Weighted clusters for the spin-1/2 XY model on the triangle-decorated tungsten carbide net, J = (−1, −1), Δ = 0

Spins 1/2 sit on the infinite tungsten carbide net with an extra site joined to both ends of every bond. Its 3D cell has eight sites (A1, A2, B1 to B6), and A2(−1,0,0) is A2 shifted by (−1,0,0) cells. Each cell's 18 bonds form two symmetry classes:
class 1, J₁ = −1: A1–A2, A1–A2(−1,0,0), A1–A2(0,1,0), A1–A2(0,0,1), A1–A2(−1,0,1), A1–A2(0,1,1) (original bonds, making a connected net)
class 2, J₂ = −1: A1–B1, A1–B2, A1–B3, A1–B4, A1–B5(0,1,1), A1–B6(−1,0,0), A2–B1, A2–B2(0,0,−1), A2–B3(1,0,−1), A2–B4(0,−1,0), A2–B5, A2–B6 (making a connected net)
H = Σ J (SˣᵢSˣⱼ + SʸᵢSʸⱼ + Δ SᶻᵢSᶻⱼ) counts each bond once, with Δ = 0 and ħ = 1. Bound the ground-state energy per site, e.

Bounds are rounded outwards (lower ones down, upper ones up). Gaps and percentages come from the printed numbers.

Let t₁, t₂ be the means of ⟨SˣSˣ + SʸSʸ⟩ over each class and z₁, z₂ those of ⟨SᶻSᶻ⟩ over each class. Then e = −0.75 t₁ − 1.5 t₂. One bond splits by its total Sᶻ, with levels −0.5, 0.5, 0. Term by term, e ≥ −(9/4) × 0.5 = −1.1250.

Any state bounds e from above. These repeat a unit along the given cell vectors, perhaps with commuting or disjoint gates on top, so that interval arithmetic can evaluate them on the infinite lattice.
optimized unit | repeated by | e ≤
eight unentangled spins | (1,0,0) (0,1,0) (0,0,1) | −0.5625 + 10⁻⁶
eight spins with 18 commuting gates exp(−iθSᶻSᶻ), one a bond, in local axes | (1,0,0) (0,1,0) (0,0,1) | −0.5834
one 16-site cluster | (1,1,−1) (1,0,0) (0,1,1) | −0.5752
one 16-site cluster joined by three 4-site gates | (1,0,0) (0,1,0) (0,0,2) | −0.5813

For Anderson's cluster bound, spread one cell's total couplings, −6 for t₁, −12 for t₂, 0 for z₁ and 0 for z₂, over the matching terms in a cluster, to make an operator W. Averaged over its symmetry copies, ⟨W⟩ = 8e in the ground state, so e ≥ λ/8 for its lowest eigenvalue λ. The weights can be tuned, and other terms added with weights that cancel over equivalent places, since neither changes that average. These are six of 50 clusters tried with tuned weights, each the best trade-off of bound and simplicity in its size range, except V, picked as a weaker contrast:
I, A1 with four of its twelve neighbours: A1, B1, A2, B3, B5(0,1,1)
II, A1 with six of its twelve neighbours: A1, B1, A2, B2, A2(0,0,1), B4, B6(−1,0,0)
III, a class-2 bond with seven of its eleven neighbours: A1, B1, A2, B4, B6(−1,0,0), A2(−1,0,0), A2(0,1,0), B3, B5(0,1,1)
IV, a class-2 bond with ten of its eleven neighbours: A1, B1, A2, B2, B4, B6(−1,0,0), A2(−1,0,0), A2(0,1,0), B3, B5(0,1,1), A2(−1,0,1), A2(0,1,1)
V, a class-1 hexagon with six of its 48 neighbours: A1, A2, A1(1,0,0), A2(1,1,0), A1(1,1,0), A2(0,1,0), B1, B4, B6, B4(1,0,0), B6(0,1,0), B1(1,1,0)
VI, A1 with its twelve neighbours: A1, B1, B2, B3, B4, B6(−1,0,0), B5(0,1,1), A2, A2(−1,0,0), A2(0,1,0), A2(0,0,1), A2(−1,0,1), A2(0,1,1)

The table has certified lower bounds on e, with the number of free weights in brackets. The gap is from a row's best bound to the best trial state's energy, relative to that energy's magnitude, 0.5834.
cluster | sites | bonds by class | equal weights | tuned weights | added pair terms | added four-site terms | gap | seconds
I | 5 | 1+4 | −0.7031 | −0.6915 (4) | none free | none free | 19% | <0.1
II | 7 | 2+6 | −0.6709 | −0.6485 (10) | −0.6484 (14) | −0.6484 (39) | 11% | 0.5
III | 9 | 3+8 | −0.6564 | −0.6289 (10) | −0.6288 (24) | not run | 7.8% | 0.9
IV | 12 | 5+11 | −0.6541 | −0.6152 (16) | −0.6145 (54) | not run | 5.3% | 7
V | 12 | 6+12 | −0.6628 | none free | none free | none free | 14% | 0.6
VI | 13 | 6+12 | −0.6525 | −0.6103 (2) | none free | not run | 4.6% | 1
On VI, tuned weights close 61% of the gap from −0.6525 and added pair terms none. The 9 sites of III beat the 12 of V by 0.034.

Number the sites of VI from 1 to 13. Each row's terms share its weight evenly.
for | terms | equal weight | mean in a ground state of that W | tuned weight
t₁ | 1–8, 1–9, 1–10, 1–11, 1–12, 1–13 | −6 | 0.244 | −6
t₂ | 1–2, 1–3, 1–4, 1–5, 1–6, 1–7 | −6 | 0.244 | −12.4
t₂ | 2–8, 3–11, 4–12, 5–10, 6–9, 7–13 | −6 | 0.382 | 0.4
z₁ | 1–8, 1–9, 1–10, 1–11, 1–12, 1–13 | 0 | −0.020 | 0
z₂ | 1–2, 1–3, 1–4, 1–5, 1–6, 1–7 | 0 | −0.020 | −1.1
z₂ | 2–8, 3–11, 4–12, 5–10, 6–9, 7–13 | 0 | −0.132 | 1.1
Equal weights let t₂ be 0.244 on 1–2 but 0.382 on the equivalent 2–8. Tuning gives these two terms the weights −2.1 and 0.067, and both means become 0.276 in a mixture of the tuned W's lowest states. For total Sᶻ = 1/2, 3/2, 5/2, 7/2, 9/2, W's lowest levels are −4.8823, −4.7710, −4.5357, −4.1451, −3.5339, and no other sector goes below the least of them. With these rounded weights, interval Cholesky factorization proves W ≥ −4.8823, so e ≥ −0.6103.

So −0.6103 ≤ e ≤ −0.5834, which is 0.0209 to 0.0478 below the unentangled state's −0.5625. Quantum Monte Carlo on 1728 sites at temperature 1/40 gives an uncertified −0.5859 ± 0.0001, 91% of the way from the lower bound to the upper.
uncertified mean | optimum of cluster VI | best trial state | difference × coefficient in e
t₁ | 0.2610 | 0.2486 | 0.0093
t₂ | 0.2763 | 0.2647 | 0.0174
z₁ | −0.0140 | −0.0108 | 0.0000
z₂ | −0.0275 | −0.0211 | 0.0000
The last column adds up to 0.0267, which differs from cluster VI's gap of 0.0269 owing to rounding.

Retuning cluster IV, without added terms, at other values of Δ gives these bounds, beside its uncertified means:
Δ | e ≥ | t₁ | t₂ | z₁ | z₂
−0.6 | −0.6481 | 0.26 | 0.28 | −0.01 | −0.03
−0.4 | −0.6370 | 0.26 | 0.28 | −0.01 | −0.03
−0.2 | −0.6261 | 0.26 | 0.28 | −0.02 | −0.03
0.2 | −0.6044 | 0.27 | 0.28 | −0.02 | −0.03
0.4 | −0.5938 | 0.27 | 0.28 | −0.02 | −0.03
0.8 | −0.5728 | 0.27 | 0.27 | −0.02 | −0.02
Used as a trial state at another Δ, the original ground state has energy e + (−0.75 z₁ − 1.5 z₂)(Δ), which can't be below that row's bound. Since e ≤ −0.5834, Δ = 0.8 gives 0.75 z₁ + 1.5 z₂ ≤ (−0.5728 + 0.5834)/(−0.8) ≤ −0.013 and Δ = −0.6 gives 0.75 z₁ + 1.5 z₂ ≥ (−0.6481 + 0.5834)/0.6 ≥ −0.108.